Second-order bounds on the electric field gradient at O1 in 1,2-oxaborine

1,2-Oxaborine, C₄H₅BO, is the planar ring O–BH–CH–CH–CH–CH, numbered 1 to 6 in that order. The ring atoms lie on a circle in the yz plane, with z pointing from its centre to O1 and numbers increasing from +z towards +y, and outside bonds are radial. It has O1–B2 = 1.39, B2–C3 = 1.53, C3–C4 = 1.38, C4–C5 = 1.43, C5–C6 = 1.37, C6–O1 = 1.33, B–H = 1.19 and C–H = 1.09 Å. Ĥ is the Coulomb Hamiltonian of 6 π electrons (36 more are frozen) in 6 orbitals: π₁² π₂² π₃² of Hartree–Fock (RHF) in cc-pVDZ, and the 3 virtual π combinations closest to the STO-3G space. Its rounded integrals define a finite-basis problem, not the continuum one. Energies are in Eh, with totals counted from E(RHF) = −253.974 Eh. The Fock levels are π₁ −0.606 (66% on O1), π₂ −0.424 (36% on C4), π₃ −0.318 (32% on C3), π₄ 0.184 (30% on C4), π₅ 0.263 (41% on B2) and π₆ 0.430 (25% on C3). Percentages are uncertified weights of orbitals on atoms and, below, of vectors in excitations i → a of the RHF determinant (only the largest are listed).

ψ is the lowest of 175 ¹A′ states (in Cs), and A is the electric field gradient at O1, Σq(3x² − r²)/r⁵ over all other charges q, about that nucleus (in a.u.). Operators are projected on these states. Enclose ⟨A⟩ in ψ with a width quadratic in the error of the trial states φ: Ritz vectors in the Hartree–Fock determinant's Krylov spaces. A sharp floor under the second level may be used. Bounds are rounded outwards. Widths are taken from the printed bounds; other table entries, intermediate steps and diagnostics use unrounded values.

As exceptions, shares of the width and ratios quoted in the text come from the printed numbers. The bound s on the sine of φ's angle to ψ is rounded up.

The one-electron matrix of A has the rounded eigenvalues −3.923, 0.005, 0.006, 0.008, 0.01, 0.022, and the nuclei and frozen electrons add 5.273. Filling the unrounded ones from either end with 3 pairs gives A₋ = −2.56 ≤ A ≤ A₊ = 5.36. The second ¹A′ level (59% π₃ → π₄), rounded down, is β = 0.224. A verified Cholesky factorization of Ĥ − β plus a rank-one term proves that only ψ lies below it (this step needs the whole matrix, and is not timed below). Let E and a be the means in φ, r = (Ĥ − E)φ, σ = ‖r‖ and f = (A − a)φ. By Temple and Eckart, the sine of φ's angle to ψ is at most s = σ/√(σ² + (β − E)²).

For x ⊥ φ, subtracting [Ĥ, |x⟩⟨φ| − |φ⟩⟨x|] from A leaves ⟨A⟩ unchanged since ψ is an eigenstate (the hypervirial theorem). In φ, the mean becomes a′ = a − 2⟨r, x⟩ and the spread ρ = ‖f − Kx‖, where K is Ĥ − E projected off φ. Splitting ψ along and across φ then puts ⟨A⟩ between a′ ∓ 2sρ + s²(A∓ − a′ ∓ 2σ‖x‖), and solving Kx ≈ f removes the term linear in s.

Krylov 6 has E = −0.0531 and σ = 0.007734, so s = 0.007734/√(0.007734² + 0.2771²) ≈ 0.0279. It has a = −0.15059, ‖f‖ = 2.385 and ⟨r, f⟩ = 0.00104. On f, K has mean 0.56811 and root mean square 0.60144, so the best multiple is x = (0.56811/0.60144²) f = 1.57 f, with ρ = 2.385×√(1 − (0.56811/0.60144)²) ≈ 0.783. With x minimizing ρ among m vectors f, Kf, …:
m | ms | ρ | ‖x‖ | a′ | 2sρ | lower | upper
0 | – | 2.39 | 0 | −0.15059 | 0.133 | −0.29 | −0.01
1 | 1 | 0.783 | 3.75 | −0.15385 | 0.0437 | −0.200 | −0.105
2 | 4 | 0.368 | 4.40 | −0.15428 | 0.0205 | −0.177 | −0.129
4 | 6 | 0.137 | 4.71 | −0.15440 | 0.00766 | −0.164 | −0.142
8 | 8 | 0.0133 | 4.82 | −0.15538 | 0.000742 | −0.1581 | −0.1502
16 | 12 | 5.57×10⁻⁵ | 4.82 | −0.15552 | 3.11×10⁻⁶ | −0.1575 | −0.1511

At m = 16 the bounds are −0.15552 − 3.11×10⁻⁶ − 0.000778×(2.404 + 0.075) and −0.15552 + 3.11×10⁻⁶ + 0.000778×(5.516 + 0.075). The two terms in ρ are then 0.097% of the width, against 95% at m = 0. The last x is 43% π₁ → π₄, 19% π₂ → π₄ and 13% π₁ → π₆, and its largest contributions to a′ − a are −0.0073 (π₃ → π₄), 0.0057 (π₂ → π₄) and −0.0043 (π₁ → π₄).

Diagonalization gives −0.1555054, from which these errors are counted. Each row uses the first m within 15% of its best width (before clipping to A's range), and the last column divides its width by 0.106, the distance from RHF's −0.262 to the uncertified true −0.156 (A₋ or A₊ marks a bound no better than that):
φ | dimension | σ | s | error of a | of the last a′ | width at m = 0 | m used | lower | upper | relative width
RHF | 1 | 0.208 | 0.680 | −0.11 | 0.023 | 7.9 | 4 | A₋ | 3.8 | 60
Krylov 2 | 2 | 0.0854 | 0.302 | −0.090 | −0.0018 | 3.6 | 8 | −0.47 | 0.43 | 8.5
Krylov 4 | 4 | 0.0218 | 0.0787 | −0.014 | 0.00030 | 0.81 | 8 | −0.174 | −0.116 | 0.55
Krylov 6 | 6 | 0.00773 | 0.0279 | 0.0049 | −1.2×10⁻⁵ | 0.28 | 16 | −0.1575 | −0.1511 | 0.060
Krylov 8 | 8 | 0.00276 | 0.00995 | 0.0039 | −1.1×10⁻⁵ | 0.097 | 16 | −0.15576 | −0.15496 | 0.0075
Krylov 12 | 12 | 0.000212 | 0.000764 | 0.00055 | <10⁻⁸ | 0.0073 | 16 | −0.1555069 | −0.1555021 | 4.5×10⁻⁵

From Krylov 2 to Krylov 12, s falls 400-fold, the plain width 490-fold and the corrected one 190000-fold. The RHF value, −0.26152595, is first excluded by Krylov 4, and Krylov 12 proves that correlation in this space raises ⟨A⟩ by 0.1060190 to 0.1060239 a.u. ⟨A⟩ is negative, as Krylov 4 is the first to prove. Of the uncertified shift, 0.106, changes of occupation (chiefly π₂ −0.049, π₃ −0.075, π₄ +0.069, π₅ +0.043 and π₆ +0.029) supply 0.005. The other 0.101 is off-diagonal, A_pq times the density matrix, with its largest terms from π₁–π₄ (2×1.27×0.0254 ≈ 0.065), π₁–π₆ (2×0.930×0.0144 ≈ 0.027) and π₃–π₄ (2×0.249×(−0.0375) ≈ −0.019).